An organic radical with 11 nuclei, in a field

An electron spin 1/2 has H = 60 Sᶻ + Σ A S·I (model values, MHz) with 2 × ¹H (I = 1/2, A = 20), 2 × ²H (I = 1, A = 8), 2 × ¹H (I = 1/2, A = 6), 2 × ¹H (I = 1/2, A = 2), 2 × ²H (I = 1, A = −3) and 1 × ¹³C (I = 1/2, A = −24). Bound the lowest energy E at M = Sᶻ + Σ Iᶻ = −3, 0 and 2.

Bounds are rounded outwards (lower ones down, upper ones up), and the pieces' minima and the coefficients in Hψ/ψ are rounded down. Gains and percentages come from the printed bounds.

A star of bonds has no sign problem, so by Perron–Frobenius each group's total spin K is maximal in the lowest state, K = (1, 2, 1, 1, 2, 1/2). Give each a piece A S·K + βSᶻ − μm, with m = Sᶻ + Kᶻ. These sum to H − μM if Σβ = 60 + 5μ, and then E ≥ μM + the sum of their minima. Their lower Breit–Rabi levels are −A/4 − μm − ½√(A²(K+½)² + 2Aβm + β²), or AK/2 ± β/2 − μm in the stretched states m = ±(K+½). With μ = 0, β = (34, 13, 10, 3, 0, 0) gives E ≥ −31.154 − 16.841 − 9.263 − 2.950 − 3.000 − 6.000 = −69.208 at every M.

Barta's bound is E ≥ min Hψ/ψ for any ψ > 0, with the off-diagonal elements made negative. View a group as 2K qubits with n up, and take ψ = Π zⁿ. To the diagonal energy, flip-flops add −Σ|A|z(2K − n)/2 with the electron up, and −Σ|A|n/(2z) with it down.

M = −3. The basis state Sᶻ = −1/2, Kᶻ = (1, 1, −1, −1, −2, −1/2) gives E ≤ −(60 + 20×1 + 8×1 − 6×1 − 2×1 + 3×2 + 24×1/2)/2 = −49. With μ = −3 the minima are:
  A = 20, β = 22.3, at m = 1/2: −5 + 1.5 − ½√(30² + 446 + 22.3²) ≥ −24.967
  A = 8, β = 22.4, at m = −1/2: −2 − 1.5 − ½√(20² − 179.2 + 22.4²) ≥ −16.941
  A = 6, β = 12.7, at m = −1/2: −1.5 − 1.5 − ½√(9² − 76.2 + 12.7²) ≥ −9.444
  A = 2, β = 0, at m = −3/2 (stretched): 1 + 0 − 4.5 ≥ −3.500
  A = −3, β = −7, at m = −5/2 (stretched): −3 + 3.5 − 7.5 ≥ −7.000
  A = −24, β = −5.4, at m = −1 (stretched): −6 + 2.7 − 3 ≥ −6.300
So E ≥ −24.967 − 16.941 − 9.444 − 3.500 − 7.000 − 6.300 + 9 = −59.152. With z = (1.9, 1.5, 0.83, 0.18, 0.18, 0.9), Hψ/ψ is at least:
  electron up, Σn = 4: −62.22 + 29n₁ + 10n₂ + 5.49n₃ + 1.18n₄ − 1.23n₅ − 1.2n₆, least at (0, 0, 0, 0, 4, 0): −67.14
  electron down, Σn = 5: −17 − 15.264n₁ − 6.667n₂ − 6.615n₃ − 6.556n₄ − 6.834n₅ − 1.334n₆, least at (2, 0, 0, 0, 3, 0): −68.03
So E ≥ −68.03 by Barta. Diagonalizing 221 states certifies [−53.388, −53.387], with ⟨Kᶻ⟩ ≈ (0.85, 0.61, −0.57, −0.99, −1.98, −0.47).

M = 0. The basis state Sᶻ = −1/2, Kᶻ = (1, 2, 1, −1, −2, −1/2) gives E ≤ −(60 + 20×1 + 8×2 + 6×1 − 2×1 + 3×2 + 24×1/2)/2 = −59. With μ = −2 the minima are:
  A = 20, β = 32.9, at m = 1/2: −5 + 1 − ½√(30² + 658 + 32.9²) ≥ −29.693
  A = 8, β = 14.5, at m = 3/2: −2 + 3 − ½√(20² + 348 + 14.5²) ≥ −14.478
  A = 6, β = 9.7, at m = 1/2: −1.5 + 1 − ½√(9² + 58.2 + 9.7²) ≥ −8.137
  A = 2, β = 2, at m = −3/2 (stretched): 1 − 1 − 3 ≥ −3.000
  A = −3, β = −5.4, at m = −5/2 (stretched): −3 + 2.7 − 5 ≥ −5.300
  A = −24, β = −3.7, at m = −1 (stretched): −6 + 1.85 − 2 ≥ −6.150
So E ≥ −29.693 − 14.478 − 8.137 − 3.000 − 5.300 − 6.150 = −66.758. With z = (1.9, 1.9, 1.9, 1, 1, 1), Hψ/ψ is at least:
  electron up, Σn = 7: −82.8 + 29n₁ + 11.6n₂ + 8.7n₃ + 2n₄, least at (0, 0, 0, 2, 4, 1): −78.8
  electron down, Σn = 8: −17 − 15.264n₁ − 6.106n₂ − 4.579n₃ − 2n₄, least at (2, 4, 2, 0, 0, 0): −81.11
So E ≥ −81.11 by Barta. Diagonalizing 406 states certifies [−61.7542, −61.7541], with ⟨Kᶻ⟩ ≈ (0.97, 1.98, 0.99, −0.99, −1.99, −0.49).

M = 2. The basis state Sᶻ = −1/2, Kᶻ = (1, 2, 1, 1, −2, −1/2) gives E ≤ −(60 + 20×1 + 8×2 + 6×1 + 2×1 + 3×2 + 24×1/2)/2 = −61. With μ = −0.6 the minima are:
  A = 20, β = 33.9, at m = 1/2: −5 + 0.3 − ½√(30² + 678 + 33.9²) ≥ −30.812
  A = 8, β = 12.9, at m = 3/2: −2 + 0.9 − ½√(20² + 309.6 + 12.9²) ≥ −15.899
  A = 6, β = 10.2, at m = 1/2: −1.5 + 0.3 − ½√(9² + 61.2 + 10.2²) ≥ −9.047
  A = 2, β = 3.4, at m = 1/2: −0.5 + 0.3 − ½√(3² + 6.8 + 3.4²) ≥ −2.816
  A = −3, β = −2.3, at m = −5/2 (stretched): −3 + 1.15 − 1.5 ≥ −3.350
  A = −24, β = −1.1, at m = −1 (stretched): −6 + 0.55 − 0.6 ≥ −6.050
So E ≥ −30.812 − 15.899 − 9.047 − 2.816 − 3.350 − 6.050 − 1.2 = −69.174. With z = (2.2, 2.5, 3.7, 13, 1, 1), Hψ/ψ is at least:
  electron up, Σn = 9: −133.2 + 32n₁ + 14n₂ + 14.1n₃ + 14n₄, least at (0, 4, 0, 0, 4, 1): −77.2
  electron down, Σn = 10: −17 − 14.546n₁ − 5.6n₂ − 3.811n₃ − 1.077n₄, least at (2, 4, 2, 2, 0, 0): −78.268
So E ≥ −78.268 by Barta. Diagonalizing 311 states certifies [−63.6555, −63.6554], with ⟨Kᶻ⟩ ≈ (0.97, 1.99, 1.00, 1.00, −1.99, −0.49).

Each bound's distance from the upper end of E's enclosure, relative to that end's gain below the basis state. The last two bounds optimize a log ψ that is quadratic in the n's:
M | gain | pieces | Barta | quadratic, lower | quadratic, upper
−3 | 4.387 | 131% | 334% | −54.18 (18%) | −53.356 (0.71%)
0 | 2.7541 | 182% | 703% | −61.94 (6.7%) | −61.7526 (0.054%)
2 | 2.6554 | 208% | 550% | −63.732 (2.9%) | −63.6549 (0.019%)